Moment hierarchy for the spin-1/2 Heisenberg model on the pendant-spin NiAs net, J = (1, 1, 1)

Spins 1/2 sit on the infinite NiAs net with one extra site hanging from every site. Its 3D cell has eight sites (A1, A2, B1, B2, C1, C2, D1, D2), and B1(−1,0,0) is B1 shifted by (−1,0,0) cells. Each cell's 16 bonds form three symmetry classes:
class 1, J₁ = 1: A1–B1, A1–B1(−1,0,0), A1–B1(0,1,0), A1–B2, A1–B2(1,0,0), A1–B2(0,−1,0), A2–B1, A2–B1(−1,0,0), A2–B1(0,1,0), A2–B2(0,0,1), A2–B2(1,0,1), A2–B2(0,−1,1) (making a connected net)
class 2, J₂ = 1: A1–C2, A2–C1 (to the pendant sites, making dimers)
class 3, J₃ = 1: B1–D2, B2–D1 (to the pendant sites, making dimers)
H = Σ J Sᵢ·Sⱼ counts each bond once, with ħ = 1. Bound the ground-state energy per site, e.

Bounds and proved ranges are rounded outwards (lower ends down, upper ends up), and a tiny safety margin can shift even round values. Gaps and percentages come from the printed numbers.

Let c₁, c₂, c₃ be the means of ⟨S·S⟩ over each class. Then e = 1.5 c₁ + 0.25 c₂ + 0.25 c₃. Squares give a first bound. Their four-spin terms cancel by S×S = iS, and an unbonded pair is given its extreme S·S.
Let S be A1's spin, and L₁ the sum over B1, B1(−1,0,0), B1(0,1,0), B2, B2(1,0,0), B2(0,−1,0) and L₂ the spin of C2. For U = −2.44 S − 0.22 L₁ − 0.5 L₂ + iS×(0.44 L₁ + L₂) and V = 1.22 + S·(0.44 L₁ + L₂),
  0 ≤ U†·U + V² = 5.9536 + 3.9072 S·L₁ + 7.76 S·L₂ + 0.1936 L₁² + 0.88 L₁·L₂ + L₂².
On average S·L₁ = 6c₁, S·L₂ = c₂, L₁² ≤ 12, L₁·L₂ ≤ 1.5 and L₂² = 0.75, so 23.4432 c₁ + 7.76 c₂ ≥ −10.3468.
Let S be B1's spin, and L₁ the sum over A1, A1(1,0,0), A1(0,−1,0), A2, A2(1,0,0), A2(0,−1,0) and L₃ the spin of D2. For U = −2.44 S − 0.22 L₁ − 0.5 L₃ + iS×(0.44 L₁ + L₃) and V = 1.22 + S·(0.44 L₁ + L₃),
  0 ≤ U†·U + V² = 5.9536 + 3.9072 S·L₁ + 7.76 S·L₃ + 0.1936 L₁² + 0.88 L₁·L₃ + L₃².
On average S·L₁ = 6c₁, S·L₃ = c₃, L₁² ≤ 12, L₁·L₃ ≤ 1.5 and L₃² = 0.75, so 23.4432 c₁ + 7.76 c₃ ≥ −10.3468.
Multiplying by 0.03222 and 0.03177 and adding gives e ≥ −0.6621 + R, with the remainder R = −0.00014 c₁ − 0.00003 c₂ + 0.00347 c₃ (rounded away from zero). Since c₁ ≤ 1/4, c₂ ≤ 1/4 and c₃ ≥ −3/4, R ≥ −0.00265. So e ≥ −0.6648.

Any state bounds e from above. These repeat a unit along the given cell vectors, perhaps with commuting or disjoint gates on top, so that interval arithmetic can evaluate them on the infinite lattice.
optimized unit | repeated by | e ≤
eight unentangled spins | (1,0,0) (0,1,0) (0,0,1) | −0.5 + 10⁻⁶
eight spins with 16 commuting gates exp(−iθSᶻSᶻ), one a bond, in local axes | (1,0,0) (0,1,0) (0,0,1) | −0.5952
one 16-site cluster | (1,2,0) (1,0,0) (0,0,1) | −0.5669
one 16-site cluster joined by two 4-site gates | (1,2,0) (1,0,0) (0,0,1) | −0.5866

The matrix ⟨P†Q⟩ over any list of operators is positive semidefinite in every state. A ground state averaged over symmetries keeps its energy, so entries can be equated under translations and 24 point operations, and many vanish or coincide by spin symmetries and time reversal. Optimizing over the remaining entries, or moments, is a semidefinite program, whose dual certificate is verified in interval arithmetic. Lists are centred on A1, B1, C1 and D1, with 1 included, and reach is the sum of an operator's sites' distances from the centre, in bonds. For example, with A1, B1, C2 as sites 0 to 2, the matrix's real part, summed over components, includes
P \ Q | S₀ | S₁ | S₂ | iS₀×S₁ | iS₀×S₂
S₀ | 3/4 | c₁ | c₂ | −c₁ | −c₂
S₁ | c₁ | 3/4 | ⟨S₁·S₂⟩ | c₁ | 0
S₂ | c₂ | ⟨S₁·S₂⟩ | 3/4 | 0 | c₂
iS₀×S₁ | −c₁ | c₁ | 0 | 3/8 − (1/2)c₁ | (1/2)⟨S₁·S₂⟩
iS₀×S₂ | −c₂ | 0 | c₂ | (1/2)⟨S₁·S₂⟩ | 3/8 − (1/2)c₂

rung | operators added (how many at each centre) | moments | e ≥ | relative gap to −0.5952 | uncertified c₁, c₂, c₃ | seconds
1 | Sᵢ to reach 1 (8+8+2+2) | 11 | −1.5001 | 152% | −0.75, −0.75, −0.75 | <0.1
2 | Sᵢ to reach 2 (34+32+8+8) | 56 | −1.5001 | 152% | −0.75, −0.75, −0.75 | <0.1
3 | Sᵢ·Sⱼ on bonds to reach 3 (43+43+7+7) | 139 | −0.9483 | 59% | −0.46, −0.53, −0.53 | 0.1
4 | Sᵢ×Sⱼ on bonds to reach 3 (43+43+7+7) | 303 | −0.6539 | 9.9% | −0.30, −0.40, −0.40 | 0.3
5 | rank-2 SᵢSⱼ on bonds to reach 3 (43+43+7+7) | 303 | −0.6539 | 9.9% | −0.30, −0.40, −0.40 | 0.3
6 | products of spins two steps apart to reach 2 (141+135+18+18) | 1079 | −0.6225 | 4.6% | −0.28, −0.41, −0.41 | 2
7 | three-spin products to reach 2 (84+84+0+0) | 1079 | −0.6215 | 4.4% | −0.28, −0.41, −0.41 | 3
8 | Sᵢ to reach 3 (96+92+34+32); Sᵢ·Sⱼ on bonds to reach 5 (153+139+43+43); three-spin products to reach 4 (276+276+24+24) | 4141 | −0.6175 | 3.7% | −0.28, −0.40, −0.40 | 39
Rank 2 is the symmetric traceless part of the tensor product, and pairs two steps apart get all three products. Three-spin products live on connected triples, as Sᵢ(Sⱼ·Sₖ) and Sᵢ·(Sⱼ×Sₖ). The levels of a three-arm star require 2c₁ + c₂ ≥ −1.25, but rungs 1, 2 and 3 have −2.25, −2.25 and −1.45. Rung 4 has −1.00.

Starting from rung 7's −0.6215, each group of operators is either dropped or extended by one shell, and the extensions' gains were used to choose rung 8:
operators | e ≥ if dropped | next reach (how many) | moments | e ≥ if extended
Sᵢ | −0.6317 | 3 (96+92+34+32) | 1550 | −0.6182
Sᵢ·Sⱼ on bonds | −0.6219 | 5 (153+139+43+43) | 1815 | −0.6215
Sᵢ×Sⱼ on bonds | −0.6316 | 5 (153+139+43+43) | 2535 | −0.6192
rank-2 SᵢSⱼ on bonds | −0.6215 | not run | – | –
products of spins two steps apart | −0.6357 | not run | – | –
three-spin products | −0.6225 | 3 (228+228+24+24) | 1079 | −0.6196
Dropping products of spins two steps apart costs most, 0.0142 or 54% of that rung's gap. Of the extensions that were run, that of Sᵢ gains most, 0.0033 or 13% of that rung's gap. Adding Sᵢ·Sⱼ on bonds gained 0.5518 at first, but only 0.0004 of that is lost by dropping them now.

Rung 8 raises the −0.6648 worked out above to −0.6175, with a separate certificate that isn't printed. So −0.6175 ≤ e ≤ −0.5952, which is 0.0952 to 0.1175 below the unentangled state's −0.5. Quantum Monte Carlo on 1152 sites at temperature 1/40 gives an uncertified −0.6033 ± 0.0001, 64% of the way from the lower bound to the upper. Minimizing and maximizing a mean under rung 7 and e ≤ −0.5952 bounds it too.
symmetry-averaged mean | rung 8, uncertified | best trial state | proved range
c₁ | −0.277 | −0.269 | −0.308 to −0.214
c₂ | −0.403 | −0.384 | −0.561 to −0.228
c₃ | −0.402 | −0.384 | −0.561 to −0.228
S·S on A1–A2 (2 steps) | 0.210 | not run | ≥ 0.067
S·S on A1–A1(1,0,0) (2 steps) | 0.205 | not run | ≥ 0.094
S·S on A1–C1 (3 steps) | −0.223 | not run | −0.403 to 0.031
S·S on A1–B1(1,1,0) (3 steps) | −0.201 | not run | not run
S·S on A1–D1(1,1,0) (4 steps) | 0.219 | not run | not run

At other values of J₃, rung 7 and a state with commuting gates, its repeating unit and angles chosen afresh for each row, give these bounds, beside the rung's uncertified means:
J₃ | e ≥ | e ≤ | relative gap | c₁ | c₂ | c₃ | S·S on A1–A2
0.25 | −0.5547 | −0.5337 | 3.9% | −0.30 | −0.37 | −0.29 | 0.21
0.5 | −0.5745 | −0.5518 | 4.1% | −0.29 | −0.38 | −0.34 | 0.21
0.75 | −0.5969 | −0.5723 | 4.3% | −0.28 | −0.39 | −0.38 | 0.21
1.25 | −0.6480 | −0.6203 | 4.5% | −0.27 | −0.43 | −0.44 | 0.21
1.5 | −0.6763 | −0.6473 | 4.5% | −0.26 | −0.44 | −0.47 | 0.21
2 | −0.7378 | −0.7071 | 4.3% | −0.24 | −0.47 | −0.52 | 0.20